Density-matrix bounds for 2-azabutadiene (H₂CCHNCH₂) as the C2–N bond stretches, (6e, 6o)

The model geometry is C1, with these bond lengths in Å: C1–C2 1.33; C2–N 1.37; C3–N 1.25; C1–H1 1.07; C1–H2 1.08; C2–H3 1.08; C3–H4 1.08; C3–H5 1.09. Angles: N–C2–C1 125°, C3–N–C2 124°, H3–C2–C1 122°, H1–C1–C2 122°, H2–C1–C2 121°, H4–C3–N 118°, H5–C3–N 124°. Dihedrals: C3–N–C2–C1 52°, N–C2–C1–H1 172°, H2–C1–C2–N −4°, H4–C3–N–C2 −176°, H5–C3–N–C2 5°, H3–C2–C1–H1 0°. From there C2–N is set to r = 1.2, 1.37, 1.6, 2, 2.3, 2.7 and 3.4 Å, the pieces moving rigidly. At each point H is the Coulomb Hamiltonian of 6 electrons in the 6 natural orbitals of a singlet CASSCF/6-31G solution, with 12 inner orbitals kept full. This finite model is defined by its integrals in double precision, and its lower bounds say nothing about the continuum.

Orbitals at 1.37 Å (main atomic weights):
1: σ(C2–N); N 2p 49%, C2 2p 32%
2: π(C–C, C–N); N 2p 33%, C2 2p 28%, C1 2p 20%
3: π(C1–C2, C3–N); C1 2p 32%, C3 2p 28%, N 2p 20%
4: π*(C1–C2, C3–N); C3 2p 32%, C1 2p 29%, C2 2p 19%
5: π*(C–C, C–N); C2 2p 31%, N 2p 29%, C3 2p 21%
6: σ*(C2–N); C2 2p 34%, N 2p 28%, C2 2s 19%

E(r) is H's lowest singlet eigenvalue, in millihartree (mEh) from −170.826 hartree. The correlation energy will mean its depth below the restricted Hartree–Fock solution of H that is reached from Φ, the closed-shell determinant of these orbitals with most weight in that state. How do the lower bounds hold up along this path, and do MP2 or coupled cluster fall below them?

Energy bounds are rounded outwards (lower ones down, upper ones up), and MP2, CCSD and CCSD(T) energies towards E. The bounds' gaps, and the percentages that follow, come from the printed numbers.

⟨H⟩ is linear in the one- and two-electron density matrices (the moments), so its minimum under conditions that every state obeys is a lower bound, here certified in interval arithmetic. The minimizing moments are called the optimum. With annihilators a, occupations n = a†a and their total N, ⟨B†B⟩ ≥ 0 for any linear combination B of monomials aa (D), a†a† (Q) or a†a (G). For aaa (T1) or a†aa (T2), the three-electron terms cancel in ⟨B†B + BB†⟩ ≥ 0. The moments are spin-invariant, and obey the sum rules ⟨X(N − 6)⟩ = ⟨XS_z⟩ = 0 for X = 1 or a†a.

Full CI gives the trial state Ψ, which is numerically exact, so the gaps below are the lower bounds' own slack.
r | natural occupations | weight of Φ | correlation energy | E ≤
1.2 Å | 1.99 1.93 1.89 0.11 0.06 0.01 | 0.91 | 79.9 | −32.582
1.37 Å | 1.98 1.92 1.90 0.10 0.07 0.02 | 0.90 | 88.0 | −88.314
1.6 Å | 1.96 1.92 1.90 0.10 0.08 0.04 | 0.89 | 99.4 | −82.244
2 Å | 1.91 1.90 1.87 0.13 0.10 0.09 | 0.85 | 125 | −29.029
2.3 Å | 1.90 1.89 1.71 0.29 0.11 0.10 | 0.77 | 154 | −1.016
2.7 Å | 1.90 1.89 1.44 0.56 0.11 0.10 | 0.64 | 202 | 14.941
3.4 Å | 1.89 1.88 1.16 0.84 0.12 0.11 | 0.51 | 268 | 20.634

Lower bounds, with each gap as a share of the correlation energy:
r | DQ | DQG | DQG+T1 | DQG+T1+T2
1.2 Å | −174.0 (177%) | −38.81 (7.8%) | −33.625 (1.3%) | −32.694 (0.14%)
1.37 Å | −324 (268%) | −94.63 (7.2%) | −89.414 (1.3%) | −88.466 (0.17%)
1.6 Å | −527 (447%) | −88.78 (6.6%) | −83.553 (1.3%) | −82.491 (0.25%)
2 Å | −853 (659%) | −36.34 (5.8%) | −30.973 (1.6%) | −29.508 (0.38%)
2.3 Å | −973 (631%) | −8.44 (4.8%) | −3.08 (1.3%) | −1.428 (0.27%)
2.7 Å | −1081 (543%) | 8.02 (3.4%) | 13.741 (0.59%) | 14.765 (0.087%)
3.4 Å | −1221 (463%) | 15.45 (1.9%) | 20.355 (0.10%) | 20.606 (0.010%)
mean seconds | 0.1 | 0.2 | 0.4 | 1.9

Next is the DQG optimum, uncertified. An eigenvalue is the least value of a condition's mean square over B with coefficients of norm 1 (– if above −10⁻⁵).
r | DQG gap | largest difference from Ψ's occupations | T1 eigenvalue | T2 eigenvalue | gap closed by T1
1.2 Å | 6.228 | 0.0052 | −0.0082 | −0.014 | 83%
1.37 Å | 6.316 | 0.0069 | −0.0086 | −0.015 | 83%
1.6 Å | 6.536 | 0.0080 | −0.0074 | −0.011 | 80%
2 Å | 7.311 | 0.0086 | −0.011 | −0.019 | 73%
2.3 Å | 7.424 | 0.010 | −0.016 | −0.026 | 72%
2.7 Å | 6.921 | 0.012 | −0.021 | −0.032 | 83%
3.4 Å | 5.184 | 0.034 | −0.026 | −0.036 | 95%

At 1.37 Å, Ψ has the leading weights |222000⟩ 0.904, |211110⟩ 0.038, |220200⟩ 0.021 (digits are occupations of that point's natural orbitals, in order). The DQG optimum violates T1, for example on orbitals 2 [π(C–C, C–N)], 3 [π(C1–C2, C3–N)] and 4 [π*(C1–C2, C3–N)]. Take B₁ = a₄↑a₃↓a₂↑ and B₂ = a₄↓a₃↑a₂↑ (braces are anticommutators).
rounded mean of | Ψ | DQG
{B₁†, B₁} = n₂↑n₃↓n₄↑ + (1−n₂↑)(1−n₃↓)(1−n₄↑) = 1 − n₂↑ − n₃↓ − n₄↑ + n₂↑n₃↓ + n₂↑n₄↑ + n₃↓n₄↑ | 0.015 | 0.003
{B₂†, B₂} = n₂↑n₃↑n₄↓ + (1−n₂↑)(1−n₃↑)(1−n₄↓) | 0.001 | 0.000
{B₁†, B₂} = [n₂↑ + (1−n₂↑)]a†₃↓a†₄↑a₄↓a₃↑ = a†₃↓a†₄↑a₄↓a₃↑ | 0.004 | 0.007
For B = B₁ − B₂, the last column gives ⟨B†B + BB†⟩ = 0.003 + 0.000 − 2×0.007 = −0.011, against 0.008 in Ψ. Alone, this 2×2 block gives E ≥ −94.42, closing 3.3% of the gap.

That optimum also violates T2, for example on orbitals 2 [π(C–C, C–N)], 3 [π(C1–C2, C3–N)] and 4 [π*(C1–C2, C3–N)]. Take B₁ = a†₄↓a₄↑a₂↑ and B₂ = a†₃↓a₃↑a₂↑.
rounded mean of | Ψ | DQG
{B₁†, B₁} = n₂↑n₄↑(1−n₄↓) + (1−n₂↑)(1−n₄↑)n₄↓ = n₄↓ + n₂↑n₄↑ − n₂↑n₄↓ − n₄↑n₄↓ | 0.015 | 0.003
{B₂†, B₂} = n₂↑n₃↑(1−n₃↓) + (1−n₂↑)(1−n₃↑)n₃↓ | 0.002 | 0.000
{B₁†, B₂} = [n₂↑ + (1−n₂↑)]a†₃↓a†₄↑a₄↓a₃↑ = a†₃↓a†₄↑a₄↓a₃↑ | 0.004 | 0.007
In the last column B₂ has a mean square of about zero, which by Cauchy–Schwarz leaves no room for such a cross term. For B = B₁ − B₂, ⟨B†B + BB†⟩ = 0.003 + 0.000 − 2×0.007 = −0.011, against 0.009 in Ψ. Alone, this 2×2 block gives E ≥ −94.44, closing 3.0% of the gap.

At 2.3 Å, where the DQG gap is largest in mEh, Ψ has the leading weights |222000⟩ 0.768, |220200⟩ 0.122, |202020⟩ 0.025. The DQG optimum violates T2, for example on orbitals 2 [π(C1–C2)], 3 [σ(C2–N)], 4 [σ*(C2–N)] and 5 [π*(C1–C2)]. Take B₁ = a†₂↓a₅↑a₃↑ and B₂ = a†₃↓a₄↑a₃↑.
rounded mean of | Ψ | DQG
{B₁†, B₁} = (1−n₂↓)n₃↑n₅↑ + n₂↓(1−n₃↑)(1−n₅↑) = n₂↓ − n₂↓n₃↑ − n₂↓n₅↑ + n₃↑n₅↑ | 0.164 | 0.159
{B₂†, B₂} = n₃↑(1−n₃↓)n₄↑ + (1−n₃↑)n₃↓(1−n₄↑) | 0.010 | 0.001
{B₁†, B₂} = −[n₃↑ + (1−n₃↑)]a†₃↓a†₅↑a₄↑a₂↓ = −a†₃↓a†₅↑a₄↑a₂↓ | −0.031 | −0.041
In the last column the cross term's size exceeds the Cauchy–Schwarz limit √(0.159×0.001) = 0.013. For B = B₁ + 3B₂, ⟨B†B + BB†⟩ = 0.159 + 9×0.001 − 6×0.041 = −0.078, against 0.068 in Ψ. Alone, this 2×2 block gives E ≥ −8.07, closing 5.0% of the gap.

That optimum also violates T1, for example on orbitals 2 [π(C1–C2)], 3 [σ(C2–N)], 4 [σ*(C2–N)] and 5 [π*(C1–C2)]. Take B₁ = a₅↑a₃↓a₃↑ and B₂ = a₄↑a₃↑a₂↓.
rounded mean of | Ψ | DQG
{B₁†, B₁} = n₃↑n₃↓n₅↑ + (1−n₃↑)(1−n₃↓)(1−n₅↑) = 1 − n₃↑ − n₃↓ − n₅↑ + n₃↑n₃↓ + n₃↑n₅↑ + n₃↓n₅↑ | 0.169 | 0.169
{B₂†, B₂} = n₂↓n₃↑n₄↑ + (1−n₂↓)(1−n₃↑)(1−n₄↑) | 0.008 | 0.002
{B₁†, B₂} = −[n₃↑ + (1−n₃↑)]a†₃↓a†₅↑a₄↑a₂↓ = −a†₃↓a†₅↑a₄↑a₂↓ | −0.031 | −0.041
In the last column the cross term's size exceeds the Cauchy–Schwarz limit √(0.169×0.002) = 0.018. For B = B₁ + 3B₂, ⟨B†B + BB†⟩ = 0.169 + 9×0.002 − 6×0.041 = −0.059, against 0.055 in Ψ. Alone, this 2×2 block gives E ≥ −8.21, closing 3.1% of the gap.

At 3.4 Å, Ψ has the leading weights |222000⟩ 0.510, |220200⟩ 0.368, |202020⟩ 0.026. The DQG optimum violates T1, for example on orbitals 1 [π(C3–N)], 3 [σ(C2–N)], 4 [σ*(C2–N)] and 6 [π*(C3–N)]. Take B₁ = a₆↑a₄↑a₁↑ and B₂ = a₆↑a₃↑a₁↑.
rounded mean of | Ψ | DQG
{B₁†, B₁} = n₁↑n₄↑n₆↑ + (1−n₁↑)(1−n₄↑)(1−n₆↑) = 1 − n₁↑ − n₄↑ − n₆↑ + n₁↑n₄↑ + n₁↑n₆↑ + n₄↑n₆↑ | 0.000 | 0.000
{B₂†, B₂} = n₁↑n₃↑n₆↑ + (1−n₁↑)(1−n₃↑)(1−n₆↑) | 0.000 | −0.002
{B₁†, B₂} = [n₁↑n₆↑ − (1−n₁↑)(1−n₆↑)]a†₄↑a₃↑ = −(1 − n₁↑ − n₆↑)a†₄↑a₃↑ | 0.000 | 0.008
The last column's −0.002 for B₂ is already impossible, and the cross term makes it worse. For B = B₁ − B₂, ⟨B†B + BB†⟩ = 0.000 − 0.002 − 2×0.008 = −0.018, against 0.000 in Ψ. Alone, this 2×2 block, the better of two tried, gives E ≥ 15.79, closing 6.6% of the gap.

MP2, CCSD (iterated from the CISD amplitudes) and CCSD(T) are floating-point values for the same H, on the restricted Hartree–Fock solution that Φ relaxes to. A value below a lower bound is marked with the first rung that shows it. A ? means that the printed bounds do not decide. Unmarked values lie above E.
r | HOMO–LUMO gap (hartree) | MP2 | CCSD | CCSD(T)
1.2 Å | 0.50 | −1.7 | −32.14 | −32.457
1.37 Å | 0.54 | −54.7 | −87.90 | −88.141
1.6 Å | 0.58 | −44.4 | −81.87 | −82.050
2 Å | 0.59 | 20.6 | −28.63 | −28.81
2.3 Å | 0.46 | 63.4 | −0.827 | −1.036 ?
2.7 Å | 0.32 | 99.0 | 14.18 < DQG+T1+T2 | 13.97 < DQG+T1+T2
3.4 Å | 0.21 | 106.2 | 18.1 < DQG+T1 | 18.0 < DQG+T1
CCSD is below this H's exact energy at 2.7 Å and 3.4 Å, at 3.4 Å by at least 20.606 − 18.1 = 2.506 mEh (0.94% of the correlation energy). CCSD(T) is below this H's exact energy at 2.7 Å and 3.4 Å, at 3.4 Å by at least 20.606 − 18.0 = 2.606 mEh (0.97% of the correlation energy).

One point's lower bound and another's upper bound enclose E(3.4 Å) − E(1.37 Å), which the trial energies put at 108.948.
conditions | at least | at most | width over that
DQG | 15.45 − (−88.314) = 103.764 | 20.634 − (−94.63) = 115.264 | 11%
DQG+T1 | 20.355 − (−88.314) = 108.669 | 20.634 − (−89.414) = 110.048 | 1.3%
DQG+T1+T2 | 20.606 − (−88.314) = 108.92 | 20.634 − (−88.466) = 109.1 | 0.17%
DQG+T1 proves that 1.37 Å is the lowest of these points in this orbital space, whereas DQG cannot rule out 1.6 Å.